Building the Kantorovich potential of four electrons on 9 sites of a square lattice

A finite lattice model has four electrons, at most one per site. The sites are A (2,0), B (1,1), C (2,1), D (0,2), E (1,2), F (2,2), G (1,3), H (2,3), J (2,4):

      A
    B C
  D E F
    G H
      J

The softened Coulomb pair energy 120/(r + 2) is rounded to w = 40, 35, 30, 28, 25, 24, 23, 20 at squared distances r² = 1, 2, 4, 5, 8, 9, 10, 16. The mean occupations are ρ = A 0.9, B 0.55, C 0.6, D 0.35, E 0.4, F 0.4, G 0.3, H 0.3, J 0.2. A plan is a mixture of configurations (lists of occupied sites) with these means, and V is the least mean repulsion of any plan. No quantum state with these occupations has less.

The pair energies are
   B  C  D  E  F  G  H  J
A 35 40 25 28 30 23 24 20
B    40 35 40 35 30 28 23
C       28 35 40 28 30 24
D          40 30 35 28 25
E             40 40 35 28
F                35 40 30
G                   40 35
H                      40

Given any potential u on the sites, call a configuration's repulsion minus its sum of u its net energy. If c is the lowest of the 126 net energies, averaging gives V ≥ c + Σ u_i ρ_i. Start from the Hartree potential Σ_{j≠i} w_ij ρ_j, rounded: u = A 93, B 120, C 120, D 110, E 126, F 125, G 115, H 115, J 100. The lowest is CDFJ, with c = 177 − 120 − 110 − 125 − 100 = −278, so V ≥ −278 + 449.6 = 171.6.

If every lowest configuration has at most k electrons in a set S, but ρ(S) > k, raising u on S by δ gains δ(ρ(S) − k), until a fuller configuration ties. Each step scans many sets for an S with a large gain. It lists the configurations that are lowest, then one that ties with them soonest and its present net energy.
1. S = A has ρ = 0.9 but gets none from CDFJ. ADFJ has 1 there, at 160 − 93 − 110 − 125 − 100 = −268, so δ = 10. Now u = (103, 120, 120, 110, 126, 125, 115, 115, 100), c = −278, V ≥ 180.6.
2. S = ACG has ρ = 1.8 but gets 1 from ADFJ, AEFJ, CDFJ. ABFG has 2 there, at 188 − 103 − 120 − 125 − 115 = −275, so δ = 3. Now u = (106, 120, 123, 110, 126, 125, 118, 115, 100), c = −281, V ≥ 183.
3. S = ABCDEF has ρ = 3.2 but gets at most 3 from ABFG, ADFG, ADFJ, AEFJ, BCGJ, CDFJ. ADEF has 4 there, at 193 − 106 − 110 − 126 − 125 = −274, so δ = 7. Now u = (113, 127, 130, 117, 133, 132, 118, 115, 100), c = −302, V ≥ 184.4.
4. S = BCEH has ρ = 1.85 but gets at most 1 from ABFG, ADEF, ADFG, ADFJ, AEFJ, CDFJ. ACEJ has 2 there, at 175 − 113 − 130 − 133 − 100 = −301, so δ = 1. Now u = (113, 128, 131, 117, 134, 132, 118, 116, 100), c = −303, V ≥ 185.25.
5. S = ABC has ρ = 2.05 but gets at most 2 from ABFG, ACEJ, ADEF, AEFJ, BCDH, BCEJ, CDFJ. ABCG has 3 there, at 196 − 113 − 128 − 131 − 118 = −294, so δ = 9. Now u = (122, 137, 140, 117, 134, 132, 118, 116, 100), c = −321, V ≥ 185.7.
6. S = ABCDEF has ρ = 3.2 but gets 3 from ABCG, ABFG, ACEJ, BCDH, BCEJ. ABDF has 4 there, at 190 − 122 − 137 − 117 − 132 = −318, so δ = 3. Now u = (125, 140, 143, 120, 137, 135, 118, 116, 100), c = −330, V ≥ 186.3.
7. S = ADEGH has ρ = 2.25 but gets at most 2 from ABCG, ABDF, ABFG, ACDF, ACEJ, BCDF, BCDH, BCEJ. ACDE has 3 there, at 196 − 125 − 143 − 120 − 137 = −329, so δ = 1. Now u = (126, 140, 143, 121, 138, 135, 119, 117, 100), c = −332, V ≥ 186.55.

The lowest configurations can now be mixed into ρ, and such a plan attains the bound:
probability | configuration | repulsion | sum of u
0.2 | ABDF | 35 + 25 + 30 + 35 + 35 + 30 = 190 | 522
0.2 | ABFG | 35 + 30 + 23 + 35 + 30 + 35 = 188 | 520
0.2 | ACEJ | 40 + 28 + 20 + 35 + 24 + 28 = 175 | 507
0.15 | ACEH | 40 + 28 + 24 + 35 + 30 + 35 = 192 | 524
0.1 | BCDH | 40 + 35 + 28 + 28 + 30 + 28 = 189 | 521
0.05 | ABCG | 35 + 40 + 23 + 40 + 30 + 28 = 196 | 528
0.05 | ACDH | 40 + 25 + 24 + 28 + 30 + 28 = 175 | 507
0.05 | ACEG | 40 + 28 + 23 + 35 + 28 + 40 = 194 | 526
Hence V = 0.2·190 + 0.2·188 + 0.2·175 + 0.15·192 + 0.1·189 + 0.05·196 + 0.05·175 + 0.05·194 = 186.55, which is 38.46 below the mean field, Σ_{i<j} w_ij ρ_i ρ_j ≈ 225.01. Relative to that 38.46, the gap was 39% initially, 9.2% after step 2, 3.4% after step 4 and 0.65% after step 6.

Other starting points would have given:
trial potential | u, rounded | lowest | V ≥ | gap
zero | 0, 0, 0, 0, 0, 0, 0, 0, 0 | ADFJ | 160 | 69%
the Fermi–Amaldi potential, 3/4 of Σ_{j≠i} w_ij ρ_j | 70, 90, 90, 83, 95, 94, 86, 86, 75 | CDFJ | 172.75 | 36%
the potential of ρ less the one unit of charge nearest the site (its own first) | 89, 102, 104, 86, 102, 101, 87, 87, 71 | ABFG, ACDH, ACEJ | 185.3 | 3.3%